Sums of squares for a spin-½ chain with XIZ, ZIX, XZ and ZX terms

Each site n ∈ ℤ has a spin ½, with Pauli matrices Xₙ, Yₙ, Zₙ, and

H = Σₙ [XₙZₙ₊₂ + ZₙXₙ₊₂ + XₙZₙ₊₁ + ZₙXₙ₊₁].

Bound the ground-state energy per site, e, by writing H as a constant plus squares.

Bounds are rounded outwards (lower ones down, upper ones up). Gaps come from the printed numbers.

Term by term, e ≥ −4. Anticommuting terms do better, with a term shared among its translates where that helps: (Z₁X₃ + 0.5X₁Z₂ + 0.5X₂Z₃)² = 1.5 and (X₁Z₃ + 0.5Z₁X₂ + 0.5Z₂X₃)² = 1.5, so e ≥ −√1.5 − √1.5 ≥ −2.450.

A square A†A has a nonnegative mean, and a Pauli string's lies in [−1, 1]. Write ≃ for equality once summed over translates.
A = X₁ − Z₁ − X₂ + Z₂ has A†A = 4 − 2X₁X₂ + 2X₁Z₂ + 2Z₁X₂ − 2Z₁Z₂.
B = 12 + 3X₂Z₃ + 3Z₂X₃ + 2X₃Z₄ + 2Z₃X₄ + 4X₁Z₃ + 4Z₁X₃ + 2X₃Z₅ + 2Z₃X₅ has B†B ≃ 210 + 32X₁X₂ + 120X₁Z₂ + 26Y₁Y₂ + 120Z₁X₂ + 32Z₁Z₂ + 12X₁X₃ + 144X₁Z₃ + 40Y₁Y₃ + 144Z₁X₃ + 12Z₁Z₃ + 28X₁X₄ + 28Z₁Z₄ + 16X₁X₅ + 16Z₁Z₅.
C = 6Y₁ + 11Y₂ − 5Y₃ − 12iX₂Z₃ + 12iZ₂X₃ − 3iX₃Z₄ + 3iZ₃X₄ − 8iX₁Z₃ + 8iZ₁X₃ − 11iX₃Z₅ + 11iZ₃X₅ has C†C ≃ 858 − 96X₁X₂ − 284Y₁Y₂ − 96Z₁Z₂ − 138X₁X₃ − 430Y₁Y₃ − 138Z₁Z₃ − 312X₁X₄ − 312Z₁Z₄ − 176X₁X₅ − 176Z₁Z₅.
The summand of H is then ≃ 0.081 A†A + 0.00694 B†B + 0.00062 C†C − 2.31336 − 0.00056 X₁X₂ + 0.0052 X₁Z₂ − 0.00436 Y₁Y₂ + 0.0052 Z₁X₂ − 0.00056 Z₁Z₂ + 0.00228 X₁X₃ + 0.00064 X₁Z₃ − 0.011 Y₁Y₃ + 0.00064 Z₁X₃ + 0.00228 Z₁Z₃ − 0.00088 X₁X₄ − 0.00088 Z₁Z₄ − 0.00192 X₁X₅ − 0.00192 Z₁Z₅, so e ≥ −2.35168, after subtracting the sizes of the leftover strings.

Matrix-product states of bond dimension χ give e ≤ −2.102 (χ = 2) and −2.139 (χ = 4 to 32). From its unrounded means, the best has ⟨A†A⟩ = 0.26, ⟨B†B⟩ = 14.76 and ⟨C†C⟩ = 98. With their weights these contribute 0.021 + 0.102 + 0.061 = 0.184 to its excess of about 0.213 over −2.35168, and the leftover strings the rest. The best product state found has −2.000, which puts the correlation energy at about 0.139. Gaps to −2.139 below are fractions of that.

A semidefinite program finds the best squares built from all strings, of limited length, in a window of sites, with leftover terms of H bounded by their size:

most factors | most sites spanned | window | strings | e ≥ | gap | time
1 | 1 | 4 | 13 | −3.12501 | 709% | 0.01 s
1 | 1 | 12 | 37 | −3.12501 | 709% | 0.02 s
2 | 2 | 4 | 40 | −2.450 | 224% | 0.01 s
2 | 2 | 10 | 112 | −2.335 | 141% | 0.09 s
2 | 3 | 6 | 100 | −2.199 | 43% | 0.08 s
3 | 3 | 4 | 112 | −2.450 | 224% | 0.05 s
3 | 3 | 6 | 208 | −2.168 | 21% | 0.5 s
2 | 3 | 10 | 184 | −2.186 | 34% | 0.6 s
3 | 3 | 8 | 304 | −2.156 | 12% | 3 s
3 | 4 | 6 | 397 | −2.158 | 14% | 3 s

So −2.156 ≤ e ≤ −2.139. The lower bound comes from the row (3, 3, 8), by a separate certificate that is not printed.

uncertified mean | best row's optimum | trial state
XₙZₙ₊₂ | −0.563 | −0.547
ZₙXₙ₊₂ | −0.563 | −0.547
XₙZₙ₊₁ | −0.515 | −0.523
ZₙXₙ₊₁ | −0.515 | −0.523
XₙXₙ₊₁ | 0.400 | 0.413
YₙYₙ₊₁ | 0.152 | 0.139
ZₙZₙ₊₁ | 0.400 | 0.413
XₙXₙ₊₂ | 0.366 | 0.395
YₙYₙ₊₂ | 0.191 | 0.155